The first gap of a non-separable three-dimensional optical lattice, without searching the zone

An atom in the infinite continuum has H = −(∂x² + ∂y² + ∂z²) + V, of period 2π in each coordinate, with

V = −C₁ − C₂ − C₃ − 0.3 C₄ − 0.4 C₅ − 0.2 C₆ − 0.1 C₇
C₁ = cos x
C₂ = cos y
C₃ = cos z
C₄ = cos x cos z
C₅ = cos y cos z
C₆ = cos 2z
C₇ = cos x cos y cos z

All quantities are dimensionless, and Eₙ(k) is the nth Bloch level. Bound Δ = min E₂(k) − max E₁(k).

Bounds are rounded outwards (lower ones down, upper ones up). Percentages and bounds on Δ come from the printed numbers.

First compare with separable potentials. For factors in [−1, 1], a product falls short of 1 by at most the sum of their shortfalls, and is at most the mean of their squares. Both bounds are exact at the origin:

−1 + cos x + cos z ≤ C₄ ≤ 1/2 + (1/4) cos 2x + (1/4) cos 2z
−1 + cos y + cos z ≤ C₅ ≤ 1/2 + (1/4) cos 2y + (1/4) cos 2z
−2 + cos x + cos y + cos z ≤ C₇ ≤ 1/2 + (1/6) cos 2x + (1/6) cos 2y + (1/6) cos 2z
V ≥ V₋ = −0.4 − cos x − (11/120) cos 2x − cos y − (7/60) cos 2y − cos z − (47/120) cos 2z
V ≤ V₊ = 0.9 − 1.4 cos x − 1.5 cos y − 1.8 cos z − 0.2 cos 2z

Their bands are sums of one-dimensional bands, whose edges are periodic or antiperiodic levels. Leaving out the constants:

axis | V₋: band 1 starts above | V₋: band 2 starts above | V₊: band 1 ends below
x | −0.397 | 0.617 | −0.624
y | −0.402 | 0.623 | −0.696
z | −0.469 | 0.675 | −0.980

So E₁ ≤ 0.9 − 0.624 − 0.696 − 0.98 = −1.4 and, exciting along x, E₂ ≥ −0.4 + 0.617 − 0.402 − 0.469 = −0.654. That proves Δ ≥ 0.746.

Next put walls at x, y, z = ±π. Every Bloch state is allowed by free (Neumann) walls, and every state within hard (Dirichlet) walls obeys any Bloch condition. So at all k, E₂ is at least the second free level N₂, and E₁ at most the first hard level D₁. The box's states separate by parity. Term by term, V ≥ v = −(1×1 + 1×1 + 1×1 + 0.3×1 + 0.4×1 + 0.2×1 + 0.1×1) = −4.

The factor cosⁿ(x/2) vanishes on the walls, and has ⟨−∂x²⟩ = n²/(8n − 4) and ⟨cos hx⟩ = n!²/[(n − h)!(n + h)!]. The product with n = 2, 2 and 3 has kinetic energy 1/3 + 1/3 + 9/20, and ⟨C₁⟩ = 2/3, ⟨C₂⟩ = 2/3, ⟨C₃⟩ = 3/4, ⟨C₄⟩ = 1/2, ⟨C₅⟩ = 1/2, ⟨C₆⟩ = 3/10 and ⟨C₇⟩ = 1/3. So D₁ ≤ −1.410, which with the bound from V₋ gives Δ ≥ 0.756.

N₂ is the least of the second all-even free level and the other parities' lowest ones.

In large bases of sines and cosines, Ritz's method and a Schur complement, with V ≥ −4 on the omitted functions, give:

walls | first function | its energy | lowest level | second level
free | 1 | 0 | [−1.519, −1.518] | [0.409, 0.410]
free | sin(z/2) | 0.75 | [−0.071, −0.070] | –
free | sin(y/2) | 0.75 | [−0.302, −0.301] | –
free | sin(x/2) | 0.75 | [−0.34969, −0.34968] | –
free | sin(y/2) sin(z/2) | 1.4 | [0.867, 0.868] | –
free | sin(x/2) sin(z/2) | 1.425 | [0.880, 0.881] | –
free | sin(x/2) sin(y/2) | 1.5 | [0.818, 0.819] | –
free | sin(x/2) sin(y/2) sin(z/2) | 2.0875 | [1.793, 1.794] | –
hard | cos(x/2) cos(y/2) cos(z/2) | −0.9375 | [−1.47329, −1.47328] | –

So N₂ ≥ −0.34969, from the sin(x/2) level, D₁ ≤ −1.47328, and Δ ≥ 1.12359. Conversely, E₂ ≤ −0.34968 at k = (1/2, 0, 0) and E₁ ≥ −1.47329 at (1/2, 1/2, 1/2), so Δ ≤ 1.12361. Reflected in the walls, a box's states are Bloch states, and here the walls lose nothing within the precision. Smaller bases, with at least one function for each level, fall short of that upper bound on Δ as follows.

kinetic energy up to | free functions | N₂ ≥ | D₁ ≤ | Δ ≥ | relative shortfall | time
1 | 11 | −3.00 | −0.93 | −2.07 | 284% | 39 ms
2.5 | 35 | −1.38 | −0.93 | −0.45 | 140% | 0.1 s
5 | 78 | −0.44 | −1.44 | 1.00 | 11% | 38 ms
10 | 184 | −0.3505 | −1.4726 | 1.1221 | 0.13% | 53 ms
20 | 471 | −0.34969 | −1.47327 | 1.12358 | 0.0027% | 0.1 s

Moving one pair of walls to 0 and 2π gives N₂ ≥ −1.5 and D₁ ≤ −0.313 for x; N₂ ≥ −1.502 and D₁ ≤ −0.26 for y; N₂ ≥ −1.509 and D₁ ≤ −0.004 for z. Each of these fails to separate the bands.